The best shape of cluster for the ionic Hubbard model on the honeycomb lattice at n = 1

Spin-½ electrons move on an infinite two-dimensional lattice with sites A and B in each cell. Each cell's bonds, with the far end's cell offset in brackets, are A–B, B–A(1,0), B–A(0,1). Each site has three bonds.

  H = −Σ_bonds t T_ij + Σ_sites [(U/2) q_i² + ε q_i],

with T_ij = Σ_σ (c†_iσ c_jσ + h.c.) and q_i = n_i − 1. Here t = 1 and U = 3; ε = −3 on A; ε = 3 on B. There is n = 1 electron per site, and e is the ground-state energy per site.

Which of these clusters of five sites gives the highest lower bound on e? Sites are named by position, so B10 is site B of cell (1,0).
  (a) A00 B00 A01 B01 A10
  (b) A01 B01 B10 A11 B11
  (c) A01 B01 A10 B10 A11
  (d) B00 A01 B01 A10 B10

Bounds are rounded outwards (lower ones down, upper ones up). Gaps come from the printed numbers.

Averaging a ground state over the lattice's symmetries keeps its energy and gives equivalent terms equal means. So if a cluster operator h has the same total coefficient, for each type of term, as one cell of H − μ Σ q_i, then 2e = ⟨h⟩, which is at least the lowest level λ of h over all sectors of particle number and Sᶻ. Each bound has its own best μ, and a cluster's means refer to a mixture of the lowest states of h with the right density. A cell has three bonds, so with the sites numbered as listed, equal weights are:
cluster | bonds | shape | weight of a bond | of a site (A, B)
(a) | 12 23 25 34 | tree | 3/4 | 1/3, 1/2
(b) | 12 24 34 45 | tree | 3/4 | 1/2, 1/3
(c) | 12 25 34 45 | path | 3/4 | 1/3, 1/2
(d) | 12 14 23 45 | path | 3/4 | 1/2, 1/3

Upper bounds come from trial states. Uncorrelated sites, filled at random so as to minimize just the on-site terms, have energy −1.5. A Hartree–Fock state with no appreciable local spins and about equal densities on equivalent sites gives e ≤ −2.1821. Separate strips holding 11/12 of the bonds, in matrix-product states of bond dimension 120, give e ≤ −2.1422. A gap is the distance from a lower bound to −2.1821, relative to the energy −1.5 + 2.1821 = 0.6821 gained over the uncorrelated sites.

Each bound is at its best μ. N lists the particle numbers in one optimal mixture, with uncertified probabilities.
cluster | equal weights | optimized weights | gap | N | seconds
(a) | −2.4575 | −2.2454 | 9.3% | 5 (0.30), 6 (0.69), 7 (0.01) | 0.2
(b) | −2.4575 | −2.2454 | 9.3% | 3 (0.01), 4 (0.69), 5 (0.30) | 0.2
(c) | −2.4898 | −2.4661 | 42% | 5 (0.31), 6 (0.69) | <0.1
(d) | −2.4898 | −2.4661 | 42% | 4 (0.69), 5 (0.31) | <0.1

Clusters (a) and (b) tie for best either way.

The weights of (d), at μ = 0.69, round to
  h = −2.02(T_12 + T_14)/2 − 0.98(T_23 + T_45)/2 + 1.5(q_2² + q_4²)/2 + 1.25 q_1² + 0.25(q_3² + q_5²)/2 − 3.69(q_2 + q_4)/2 + 2.26 q_1 + 0.05(q_3 + q_5)/2.
With 0, 1, 2, … electrons the lowest levels are about 4.38, 1.22, −1.65, −3.49, −4.933, −4.931, −4.86, −4.61, −4.31, −2.30, 1.62. The proved minimum gives e ≥ −4.9328/2 = −2.4664. A separate certificate, not shown, has less rounded coefficients, and its own minimum over all particle numbers gives −2.4661.

For (a), at μ = −1.62, h is the sum over rows of the coefficient times the average of the operators.
operators | equal share | mean at equal shares (uncertified) | optimized coefficient, rounded
T_ij, total −3:
  T_12, T_25 | 1/2 | 0.96 | −2
  T_23 | 1/4 | 0.78 | −1
  T_34 | 1/4 | 1.17 | 0
q_i² on A, total 1.5:
  q_1², q_5² | 2/3 | 0.72 | 1
  q_3² | 1/3 | 0.72 | 0.5
q_i² on B, total 1.5:
  q_2² | 1/2 | 0.66 | 1.5
  q_4² | 1/2 | 0.80 | 0
q_i on A, total −1.38:
  q_1, q_5 | 2/3 | 0.70 | −0.92
  q_3 | 1/3 | 0.69 | −0.46
q_i on B, total 4.62:
  q_2 | 1/2 | −0.61 | 4.62
  q_4 | 1/2 | −0.79 | 0
The levels are about −0.24, −1.84, −3.24, −4.03, −4.488, −4.490, −4.491, −4.491, −4.491, −0.34, 6.24. The proved minimum gives e ≥ −4.4911/2 ≥ −2.2456. A separate certificate with less rounded coefficients gives −2.2454. Equal weights let ⟨T_34⟩ exceed ⟨T_23⟩ by 0.39, and the optimum brings both to about 0.80. Site 4 ends up unused.

The gap 0.0633 of (a) splits among the terms of H by the difference of their uncertified means:
term | coefficient per site | mean in the bound | in the best trial state | part of the gap
T_ij | −1.5 | 0.8040 | 0.7150 | 0.134
q_i² on A | 0.75 | 0.7287 | 0.7941 | 0.049
q_i² on B | 0.75 | 0.7387 | 0.7941 | 0.042
q_i on A | −1.5 | 0.7133 | 0.7670 | −0.081
q_i on B | 1.5 | −0.7133 | −0.7670 | −0.081

Two shapes can share H, each adding its own λ. Pairing (a) with (b) gives −2.2424, and pairing it with (c) or (d) gains nothing at this precision.

Result: −2.2424 ≤ e ≤ −2.1821, a gap of 8.8%. The lower bound comes from pairing (a) with (b), by a separate certificate that is not shown.

With U tripled, the optimized bounds become (a) −0.7809, (b) −0.7809, (c) −0.9422 and (d) −0.9422, so the lead is unchanged.